Stability against breakup of a biexciton with hole masses 5 and 3 and electron masses 2 and 1 in a plane

Four point charges move in a continuous plane, with H = Σ pᵢ²/2mᵢ + Σᵢ<ⱼ qᵢqⱼ/rᵢⱼ and ħ = 1. Particles 1 to 4 have charges +1, +1, −1, −1 and masses 5, 3, 2, 1. E is the bottom of the spectrum, at zero total momentum. Labels such as 13 name groups of particles. Is there a bound state, and by how much?

All bounds are rounded outwards (lower ones down, upper ones up), with T and the required −V rounded up. Percentages come from the printed numbers and, except the first trial function's, are rounded down.

By the HVZ theorem the continuum starts at the lowest breakup into two fragments. A trial energy proves binding only against lower bounds on those. A fragment with no attraction counts as 0, and a pair with attraction −g/r and ν = 1/mᵢ + 1/mⱼ has −2g²/ν. Triples are bounded below by a verified local energy (Barta) or by their pairs. Upper bounds come from Gaussians or from their own breakups. Rounded outwards:
13: g = 1, ν = 0.7, energy [−2.8572, −2.8571]
14: g = 1, ν = 1.2, energy [−1.6667, −1.6666]
23: g = 1, ν = 5/6, energy −2.4
24: g = 1, ν = 4/3, energy −1.5
123: [−3.0630, −3.0319], at least 6.1% below its pair 13
124: [−1.8659, −1.8509], at least 11% below its pair 14
134: [−2.8732, −2.8616], at least 0.15% below its pair 13
234: [−2.4188, −2.4090], at least 0.37% below its pair 23

The breakups are:
fragments | their charges | energy
13 + 24 | 0, 0 | [−4.3572, −4.3571]
14 + 23 | 0, 0 | [−4.0667, −4.0666]
123 + 4 | +1, −1 | [−3.0630, −3.0319]
134 + 2 | −1, +1 | [−2.8732, −2.8616]
234 + 1 | −1, +1 | [−2.4188, −2.4090]
124 + 3 | +1, −1 | [−1.8659, −1.8509]
12 + 34 | +2, −2 | 0
The lowest is 13 + 24.

A first trial function is exp(−Σ aᵢⱼrᵢⱼ²), with a₁₃ = 3.2, a₁₄ = 0.0073, a₂₃ = 0.015, a₂₄ = 0.88 and the rest zero. Its kinetic energy is Σaν ≈ (3.2 × 0.7 + 0.0073 × 1.2 + 0.015 × 5/6 + 0.88 × 4/3) ≈ 3.43. Each ⟨1/r⟩ is √(2π/Ω), where Ω is the pair's resistance in a network of conductances aᵢⱼ: Ω₁₂ = 45.11, Ω₁₃ = 0.3120, Ω₁₄ = 45.49, Ω₂₃ = 45.00, Ω₂₄ = 1.130, Ω₃₄ = 45.39. The potential energy is 0.3732 − 4.488 − 0.3716 − 0.3737 − 2.358 + 0.3721 ≈ −6.85. The total, about −3.42, is 22% short of −4.3572.

Sums of such Gaussians, with every aᵢⱼ locally optimized as a random search adds terms, under a growing cap on their widths, give in ball arithmetic the upper bounds U. Margins are relative, and rounded down.
Gaussians | U | margin below −4.3572 | seconds
1 | −3.41 | −21.8% | 0.07
3 | −4.11 | −5.68% | 0.3
8 | −4.33 | −0.625% | 0.6
20 | −4.6225 | 6.08% | 1.4
60 | −4.6818 | 7.44% | 3.7
200 | −4.6887 | 7.60% | 13
With one Gaussian, this search's gain over the function above is lost in the rounding.

U first passes −4.3572 with 20 Gaussians. The system is bound, by at least 0.331. A separate splitting of H into triples gives E ≥ −5.559, so the binding energy is at most 1.21.

In the last trial state (⟨1/r⟩ is rounded so as to raise the energy, and ⟨r⟩ is uncertified):
pairs | qᵢqⱼ | ⟨1/r⟩ | ⟨r⟩ | ⟨r⟩ of the pair alone
12 | +1 | 1.8899 | 0.786 | –
13 | −1 | 4.6038 | 0.470 | 0.350
14 | −1 | 2.4940 | 0.798 | 0.600
23 | −1 | 3.2585 | 0.663 | 0.417
24 | −1 | 2.6566 | 0.731 | 0.667
34 | +1 | 1.7459 | 0.916 | –
Its potential energy is thus V ≤ −9.3771, and its kinetic energy is found to be T ≤ 3.5402/m₁ + 2.2039/m₂ + 3.8450/m₃ + 1.3237/m₄. For other masses the same state, best dilated, gives E ≤ −V²/(4T). That proves binding if it's below each breakup whose fragments don't have opposite charges, since a 1/r tail binds any that do. For example:
change | T | E ≤ | those breakups ≥ | verdict
m₁ × 0.8 | 4.8659 | −4.517 | −4.167 (13 + 24) | bound
m₁ × 1.25 | 4.5473 | −4.834 | −4.531 (13 + 24) | bound
m₂ × 0.8 | 4.8726 | −4.511 | −4.269 (13 + 24) | bound
m₂ × 1.25 | 4.5420 | −4.839 | −4.437 (13 + 24) | bound
m₃ × 0.8 | 5.1695 | −4.252 | −3.925 (13 + 24) | bound
m₃ × 1.25 | 4.3044 | −5.106 | −4.834 (13 + 24) | bound
m₄ × 0.8 | 5.0198 | −4.379 | −4.121 (13 + 24) | bound
m₄ × 1.25 | 4.4242 | −4.968 | −4.622 (13 + 24) | bound
At the original masses it's enough that −V ≥ 9.0401 > √(4 × 4.6889 × 4.3572). The repulsions add up to at most 3.636 and can only raise thresholds, so they could all be 9.2% stronger.